H in a trap and in an electric field of 0.005, m = 2: from a local energy fitted at a few configurations to a proof

An electron moves at distance r from a nucleus of charge 1 fixed at the origin. A harmonic trap of frequency 0.04 is centred on the origin. An electric field of 0.005 is parallel to z. E is the lowest level with angular momentum 2 about the z axis. In atomic units
  H = −∇²/2 + V, with V = −1/r + z/200 + r²/1250.
A large variational calculation gives E ≈ −0.002597 (computed). The task is to prove a lower bound without a basis set.

The configurations are |z| ≤ r. The lowest state is unique and has no nodes beyond those that its symmetry forces, so it is χ times a function of r and z, where χ = (x + iy)². As ∇²χ = 0, ∇²(χf) = χΔf, where Δf = ∇²f + 2∇χ·∇f/χ. Then
  |∇r|² = 1, |∇z|² = 1, ∇r·∇z = z/r, Δr = 6/r, Δz = 0.

The local energy of φ = χ exp(−S) is
  W = Hφ/φ = V + ΔS/2 − |∇S|²/2.
For any state ψ of this form, integration by parts gives ⟨ψ|H − W|ψ⟩ = ∫|∇ψ − ψ∇φ/φ|²/2 ≥ 0, so E ≥ inf W (Barta's inequality). Here S must be finite inside the region. It may have cusps, but no kink across a surface, which would add a delta function to W. It is easy to choose the coefficients that maximize the lowest W on a sample of configurations, but that proves nothing, since the optimum tends to push W down wherever it is not sampled. So minimize W numerically to find a counterexample, a simple configuration where W is lower, add it to the sample, and optimize again. The coefficients are rounded one at a time, optimizing the rest again. Rounding can lower W a little. The final bound is a round number just below inf W, and its gap to E comes from the printed numbers. Where W can diverge, the constraint is that its leading coefficient is not negative. Limits are for ε → 0⁺.

Take S = αr + βz + γ ln(20 + r) + δ(r² − z²), for which
  W = (3α − 1)/r + 6δ + z/200 + r²/1250 + 3γ/(r(20 + r)) − γ/(2(20 + r)²) − (α + 2δr + γ/(20 + r))²/2 − (β − 2δz)²/2 − z(α + 2δr + γ/(20 + r))(β − 2δz)/r.
The last two terms of S were picked by scanning about 30 simple ones, with constants sized from the variational wave function. That scan already optimized S over all configurations, and proved E ≥ −0.0086 with
  S = 0.884r + 0.07z − 11 ln(20 + r) + 0.0006(r² − z²).
Here the coefficients are found again from a sample, and the known optimum's gap to E sets how finely to round, and when to stop.

Begin with a sample of typical configurations, drawn at random from the variational wave function and moved to the nearest points of a coarse grid:
  r = 5, z = 0 (at 90° to +z): W ≈ −0.18 + 0.6α + 0.0232γ + 6δ − (0.70711α + 0.028284γ + 7.0711δ)² − (0.70711β)²
  r = 3.5, z = −1.5 (at 115° to +z): W ≈ −0.28341 + 0.85714α + 0.035569γ + 6δ − (0.70711α − 0.30305β + 0.03009γ + 4.0406δ)² − (0.63888β + 1.9166δ)²
  r = 7.5, z = 2.5 (at 71° to +z): W ≈ −0.07583 + 0.4α + 0.01388γ + 6δ − (0.7071α + 0.2357β + 0.02571γ + 9.428δ)² − (0.6667β − 3.333δ)²
  r = 7.5, z = −2.5 (at 109° to +z): W ≈ −0.10083 + 0.4α + 0.013884γ + 6δ − (0.70711α − 0.2357β + 0.025713γ + 9.4281δ)² − (0.66667β + 3.3333δ)²
  r = 3.5, z = 1.5 (at 65° to +z): W ≈ −0.26841 + 0.85714α + 0.035569γ + 6δ − (0.70711α + 0.30305β + 0.03009γ + 4.0406δ)² − (0.63888β − 1.9166δ)²

Round 1. The best coefficients for the sample are about δ = −0.0099, γ = −44, β = 0.054 and α = 2.299, and the lowest W in it is then −0.0024.
A counterexample is r = ε, z = ε (at the origin, along +z), where
  εW → 3α + 3γ/20 − 1.
With these coefficients that is −0.70, so W → −∞. Add it to the sample.

Round 2. The best coefficients for the sample are about δ = −0.0054, γ = −15, β = 0.069 and α = 1.084, and the lowest W in it is then −0.0070.
A counterexample is r = 10, z = −10 (along −z), where
  W ≈ −0.07 + 0.3α + 0.009444γ + 6δ − (0.7071α − 0.7071β + 0.02357γ)².
With these coefficients that is −0.0515. Add it to the sample.

Round 3. The best coefficients for the sample are about δ = −0.00039, γ = −10.9, β = 0.078 and α = 0.879, and the lowest W in it is then −0.0075.
A counterexample is r = 5, z = 5 (along +z), where
  W ≈ −0.155 + 0.6α + 0.0232γ + 6δ − (0.7071α + 0.7071β + 0.02828γ)².
With these coefficients that is −0.0185. Add it to the sample.

Round 4. The best coefficients for the sample are about δ = 0.0023, γ = −9, β = 0.082 and α = 0.784, and the lowest W in it is then −0.0081.
A counterexample is r = 7, z = 1 (at 82° to +z), where
  W ≈ −0.09866 + 0.4286α + 0.01519γ + 6δ − (0.7071α + 0.101β + 0.02619γ + 9.697δ)² − (0.6999β − 1.4δ)².
With these coefficients that is −0.0105. Add it to the sample.

Round 5. The best coefficients for the sample are about δ = 0.001, γ = −10, β = 0.071 and α = 0.834, and the lowest W in it is then −0.0085.
No configuration is much lower now. With S = 0.834r + 0.071z − 10 ln(20 + r) + 0.001(r² − z²), the inequality W ≥ −0.009, with its denominators cleared, was verified rigorously for all configurations by Bernstein subdivision. That proves E ≥ −0.009, which leaves a gap of 0.0064 to the computed E. This bound is worse than the −0.0086 that the scan had already proved. Without rounding, the lowest W in the sample could reach −0.0084 (computed). So no coefficients can give more than about that, and the rest of the gap needs more terms.